Choosing moments to bound the energy of a seven-site cluster with 10 bonds in the attractive Hubbard model

The seven sites have one orbital each, and the 10 bonds are 1–2–3–4–5–6, 2–4, 2–6, 3–5, 4–6 and 4–7. The Hamiltonian is H = −t Σ hᵢⱼ + U Σ nᵢ↑nᵢ↓, where hᵢⱼ = Σσ (c†ᵢσ cⱼσ + h.c.) hops along a bond. Here t = −1 and U = −4, so energies are in units of |t|.

E₀ is the lowest energy of this finite lattice model with five electrons. Which of nine families of constraints raise a lower bound on it most?

Bounds are rounded outwards (lower ones down, upper ones up). Unless stated otherwise, gaps and percentages come from the printed numbers.

The one-electron levels are −2.1416, −1.7017, −0.6372, 0, 0.3294, 0.7743 and 3.3769, so five free electrons leave an open shell, with one in the orbital at −0.6372, at a total of −8.32. With the interaction, the best determinant found gives E₀ ≤ −12.704, and a Lanczos vector of spin 1/2 over 735 determinants gives E₀ ≤ −13.381. Their difference, 0.677, serves as the correlation energy.

A ground state chosen with total Sᶻ = ½ makes the matrix ⟨A†B⟩ positive semidefinite for A, B in any list of operators, and has ⟨A†(Σnᵢ − 5)⟩ = ⟨A†(Sᶻ − ½)⟩ = 0, so the least ⟨H⟩ under these conditions is a lower bound. The first list has 1, cᵢσ, nᵢ, nᵢ↑nᵢ↓, cᵢ↑cᵢ↓, the spins Sᵢ and their adjoints. Operators that lead to an impossible sector are set to annihilate the state. Averaging over the symmetry (3↔6) leaves 223 unknown moments, and the bound is −16.324, which up to rounding is the free value plus U for two pairs. No state has the optimal moments found. They make site 4 empty, single and double with probabilities p₀ = 0.399, p₁ = 0.010 and p₂ = 0.591, for which Cauchy–Schwarz limits √(⟨h₂₄⟩² + ⟨h₃₄⟩² + ⟨h₄₅⟩² + ⟨h₄₆⟩² + ⟨h₄₇⟩²) to √(8p₁)(√p₀ + √p₂) = 0.40, yet they have √(0.623² + 0.703² + 0.605² + 0.703² + 1.415²) = 1.94.

At site 3 the equations of motion are
  [c₃↑, H] = c₂↑ + c₄↑ + c₅↑ − 4n₃↓c₃↑,
  [n₃↓c₃↑, H] = −4n₃↓c₃↑ + (n₃↓c₂↑ − S⁻₃c₂↓ + c†₂↓c₃↑c₃↓) + (n₃↓c₄↑ − S⁻₃c₄↓ + c†₄↓c₃↑c₃↓) + (n₃↓c₅↑ − S⁻₃c₅↓ + c†₅↓c₃↑c₃↓).
They suggest some of these nine candidates, each taken together with adjoints, spin-rotated images and i ↔ j:
- Hubbard operators: nᵢ↓cᵢ↑ on the 7 sites
- bond hops: c†ᵢσ cⱼσ′ on the 10 bonds
- charge-dressed electrons: nᵢcⱼ↑ on the 10 bonds
- pair-dressed holes: c†ⱼ↓cᵢ↑cᵢ↓ on the 10 bonds
- electron triples: cᵢ↑cᵢ↓cⱼ↑ on the 10 bonds
- spin-dressed Hubbard operators: Sᶻᵢ(nⱼ↓ − ½)cⱼ↑ + S⁻ᵢ(nⱼ↑ − ½)cⱼ↓ on the 10 bonds
- distant pair dressings: c†ₖ↓cᵢ↑cᵢ↓ on the 9 pairs i, k two bonds apart
- two-site density matrices: ρ ⪰ 0 on the 10 bonds
- three-site density matrices: ρ ⪰ 0 on the 17 connected triples

Each round tries every candidate left. The table gives the share of the remaining gap that it closes, and the best is kept. A row ends when its family is kept, and too large means over 3500 moments. We stop after six rounds. Figures for sets whose bounds aren't printed use unrounded values.

candidate | round 1 | round 2 | round 3 | round 4 | round 5 | round 6
Hubbard operators | 75%
bond hops | 67% | 13% | 22% | 9% | 3% | 5%
charge-dressed electrons | 0.1% | 36% | 22% | 33%
pair-dressed holes | 0% | 25% | 40%
electron triples | 0% | 0% | 7% | 16% | 15% | 10%
spin-dressed Hubbard operators | 10% | 11% | 14% | 9% | 8% | too large
distant pair dressings | 0% | 23% | 25% | 28% | 42%
two-site density matrices | 38% | 20% | 0% | 0% | 0% | 0%
three-site density matrices | 74% | 53%

round | added | moments | largest block | seconds for the kept set | E₀ ≥ | gap/correlation energy
1 | Hubbard operators | 317 | 17 | 0.1 | −14.108 | 107%
2 | three-site density matrices | 2090 | 17 | 8.4 | −13.722 | 50%
3 | pair-dressed holes | 2242 | 26 | 9.5 | −13.586 | 30%
4 | charge-dressed electrons | 2546 | 40 | 11 | −13.518 | 20%
5 | distant pair dressings | 3233 | 53 | 19 | −13.461 | 12%
6 | electron triples | 3245 | 53 | 14 | −13.453 | 11%

The charge-dressed electrons work together with the Hubbard operators: they raise the bound by 0.002 in round 1, but by 0.263 in round 2. Once the Hubbard operators are in, the gain from three-site density matrices falls from 2.170 to 0.386. Leaving one family out of the final set multiplies its gap by 6.7 (Hubbard operators), 1.76 (three-site density matrices), 2.4 (pair-dressed holes), 1.60 (charge-dressed electrons), 1.63 (distant pair dressings) and 1.11 (electron triples).

Here are some uncertified moments of the optima found, beside the symmetry-averaged trial state's. Spin correlations are left out where the energy needn't fix them yet.

moment | round 1 | round 2 | round 6 | trial state
⟨n₁⟩ | 0.324 | 0.351 | 0.371 | 0.378
⟨n₂⟩ | 0.914 | 0.938 | 1.014 | 1.067
⟨n₃⟩ | 0.709 | 0.707 | 0.637 | 0.561
⟨n₄⟩ | 1.249 | 1.337 | 1.407 | 1.457
⟨n₅⟩ | 0.835 | 0.721 | 0.716 | 0.776
⟨n₁↑n₁↓⟩ | 0.091 | 0.086 | 0.084 | 0.074
⟨n₂↑n₂↓⟩ | 0.304 | 0.305 | 0.322 | 0.333
⟨n₃↑n₃↓⟩ | 0.252 | 0.226 | 0.193 | 0.161
⟨n₄↑n₄↓⟩ | 0.474 | 0.524 | 0.556 | 0.583
⟨n₅↑n₅↓⟩ | 0.284 | 0.226 | 0.196 | 0.196
⟨h₁₂⟩ | −0.896 | −0.883 | −0.947 | −1.010
⟨h₂₃⟩ | −0.653 | −0.680 | −0.651 | −0.645
⟨h₂₄⟩ | −0.617 | −0.661 | −0.636 | −0.597
⟨h₃₄⟩ | −0.628 | −0.671 | −0.670 | −0.673
⟨h₃₅⟩ | −0.761 | −0.674 | −0.673 | −0.702
⟨S₁·S₂⟩ | – | −0.049 | −0.047 | −0.047
⟨S₂·S₃⟩ | – | −0.021 | −0.022 | −0.026
⟨S₂·S₄⟩ | – | −0.021 | −0.023 | −0.023
⟨S₃·S₄⟩ | – | −0.026 | −0.032 | −0.035

The mean occupations per one-electron orbital, each rounded on its own, are:

level | round 1 | round 2 | round 6 | trial state
−2.1416 | 1.827 | 1.810 | 1.798 | 1.817
−1.7017 | 1.721 | 1.781 | 1.805 | 1.820
−0.6372 | 0.830 | 0.746 | 0.829 | 0.921
0.0000 | 0.401 | 0.394 | 0.269 | 0.136
0.3294 | 0.114 | 0.122 | 0.107 | 0.103
0.7743 | 0.080 | 0.103 | 0.118 | 0.121
3.3769 | 0.027 | 0.043 | 0.074 | 0.082

With the multipliers checked in interval arithmetic, the families kept give −13.453 ≤ E₀ ≤ −13.381. For other values of U, here is the bracket with the first list and Hubbard operators, and the share of it that one more family closes. Families that would need 1800 moments or more in the original model are left out.

U | −8 | −2 | 1 | 2 | 4 | 8 | 16
E₀ ≤ | −20.227 | −10.530 | −7.508 | −6.879 | −6.058 | −5.309 | −4.820
E₀ ≥ | −21.392 | −10.822 | −7.562 | −7.057 | −6.526 | −6.148 | −5.931
bond hops | 8% | 24% | 25% | 25% | 24% | 22% | 20%
charge-dressed electrons | 31% | 49% | 48% | 47% | 48% | 48% | 48%
pair-dressed holes | 23% | 32% | 30% | 30% | 26% | 14% | 7%
electron triples | 0% | 0% | 0% | 0% | 0% | 0% | 0%
spin-dressed Hubbard operators | 8% | 20% | 26% | 30% | 38% | 48% | 57%
distant pair dressings | 19% | 34% | 18% | 16% | 10% | 5% | 2%
two-site density matrices | 17% | 29% | 28% | 34% | 37% | 36% | 37%